The magnetization curve of the spin-(½, 1, ½, ½) Heisenberg chain of linked three-pointed stars

Each cell n ∈ ℤ has spins aₙ, bₙ, cₙ and dₙ of lengths ½, 1, ½ and ½ (ħ = 1), and

H = H₀ − h Sᶻ_total, with H₀ = Σₙ [aₙ·bₙ + bₙ·cₙ + bₙ·dₙ + 0.75 dₙ·aₙ₊₁].

Bound M, the ground state's Sᶻ per cell, for h ≥ 0.

Bounds on energies, M and h are rounded outwards (lower ones down, upper ones up). Widths come from the printed bounds.

Let e(h) be the ground-state energy per cell. At h = 1.25, the translates of

K = a₂·b₂ + b₂·c₂ + b₂·d₂ + 0.375 d₁·a₂ + 0.375 d₂·a₃ − 1.1 aᶻ₂ − 0.15 aᶻ₃ − 1.25 bᶻ₂ − 1.25 cᶻ₂ − 0.1 dᶻ₁ − 1.15 dᶻ₂

add up to H. The lowest sectors of K begin at −3.070 for total Sᶻ = −½ (25 states), −3.159 for ½ (25), −3.160 for 3/2 (16) and −2.791 for 5/2 (6). So e(1.25) ≥ −3.160.

Below, L ≤ e comes in the same way from clusters of up to ten spins, with optimized weights. These are separate certificates, which are not printed, and L(1.25) = −3.129 improves on the bound from K. A matrix-product state with ⟨H₀⟩ ≤ ε and magnetization m (both rounded safely) gives e ≤ U = ε − hm, rounded up. Reversing all spins shows that M ≥ 0 for h > 0. A ground state at h is a trial state at h′, so (h′ − h)M ≤ U(h) − L(h′), and the best h′ on each side gives the last column. A cluster certificate proves M = 2.5 for h > 2.767.

h | ε | m | U | L | proved M
0 | −2.6636 | 0 | −2.6636 | −2.699 | within ±0.19
0.25 | −2.6455 | 0.1366 | −2.6796 | −2.71 | 0 to 0.35
0.5 | −2.5352 | 0.4108 | −2.7406 | −2.765 | 0.12 to 0.52
0.75 | −2.4898 | 0.5 | −2.8648 | −2.8713 | 0.39 to 0.53
1 | −2.4898 | 0.5 | −2.9898 | −2.9957 | 0.474 to 0.557
1.25 | −2.4898 | 0.5 | −3.1148 | −3.129 | 0.48 to 0.75
1.5 | −1.9148 | 0.9092 | −3.2786 | −3.301 | 0.59 to 1.20
1.75 | −1.1392 | 1.3835 | −3.5603 | −3.577 | 1.03 to 1.51
2 | −0.934 | 1.5 | −3.934 | −3.9375 | 1.428 to 1.513
2.25 | −0.934 | 1.5 | −4.309 | −4.31201 | 1.486 to 1.580
2.5 | −0.3655 | 1.7308 | −4.6925 | −4.704 | 1.52 to 2.01
2.75 | 1.1878 | 2.319 | −5.1894 | −5.1937 | 1.94 to 2.493
3 | 1.6875 | 2.5 | −5.8125 | −5.8125 | 2.5

The trial energy −2.4898 − 0.5h exceeds L(0.75) by at most 0.0065 and L(1.25) by at most 0.0142, so 0.5 − 0.0065/(h − 0.75) ≤ M ≤ 0.5 + 0.0142/(1.25 − h) in between. For 0.875 ≤ h ≤ 1.125, this keeps M within 0.44 to 0.62, where 1/2 is 1/5 of saturation. The trial state at h = 0.75 has, averaged over n, ⟨aᶻₙ⟩ = 0.209, ⟨bᶻₙ⟩ = −0.185, ⟨cᶻₙ⟩ = 0.267, ⟨dᶻₙ⟩ = 0.209, ⟨aₙ·bₙ⟩ = −0.832, ⟨bₙ·cₙ⟩ = −0.775, ⟨bₙ·dₙ⟩ = −0.832 and ⟨dₙ·aₙ₊₁⟩ = −0.068.

The trial energy −0.934 − 1.5h exceeds L(2) by at most 0.0035 and L(2.25) by at most 0.00301, so 1.5 − 0.0035/(h − 2) ≤ M ≤ 1.5 + 0.00301/(2.25 − h) in between. For 2.0625 ≤ h ≤ 2.1875, this keeps M within 1.44 to 1.55, where 3/2 is 3/5 of saturation. The trial state at h = 2 has, averaged over n, ⟨aᶻₙ⟩ = 0.324, ⟨bᶻₙ⟩ = 0.460, ⟨cᶻₙ⟩ = 0.392, ⟨dᶻₙ⟩ = 0.324, ⟨aₙ·bₙ⟩ = −0.368, ⟨bₙ·cₙ⟩ = −0.217, ⟨bₙ·dₙ⟩ = −0.368 and ⟨dₙ·aₙ₊₁⟩ = 0.026.

At h = 1, the rows 0.75 and 1.25 give (−2.8713 + 2.9898)/0.25 ≤ M ≤ (−2.9898 + 3.129)/0.25. That interval depends on the cluster (a run of sites in the order a₁, b₁, c₁, d₁, a₂, …) as follows. The row d₁…a₃ beats the −3.160 of K on the same cluster, because K has simple weights in place of the optimal ones.

best of up to three clusters of each length, by the sum of both L | L(0.75) | L(1.25) | M(1) | width, as a part of saturation | time
a₁…a₂ | −2.926 | −3.222 | 0.25 to 0.93 | 27% | 0.03 s
d₁…a₃ | −2.897 | −3.157 | 0.37 to 0.67 | 12% | 0.05 s
c₁…a₃ | −2.897 | −3.157 | 0.37 to 0.67 | 12% | 0.1 s
b₁…a₃ | −2.887 | −3.145 | 0.41 to 0.63 | 8.8% | 0.4 s
a₁…a₃ | −2.8746 | −3.133 | 0.46 to 0.58 | 4.8% | 0.5 s
first table (up to 10 spins) | −2.8713 | −3.129 | 0.474 to 0.557 | 3.3% | 1 s

The rounded table can't prove an exactly flat plateau, but it limits how wide one can be. A state of magnetization M has ⟨H₀⟩ ≥ L + hM for every row of the first table. To be a ground state it must lie at or below every trial energy, which is possible only between the fields listed here for chosen values of M.

M | ⟨H₀⟩ ≥ | lowest h | highest h
1/2 | −2.4957 | (−2.4957 + 2.5352)/(0.5 − 0.4108) ≥ 0.44 | (−1.9148 + 2.4957)/(0.9092 − 0.5) ≤ 1.42
3/2 | −0.93701 | (−0.93701 + 1.1392)/(1.5 − 1.3835) ≥ 1.73 | (−0.3655 + 0.93701)/(1.7308 − 1.5) ≤ 2.48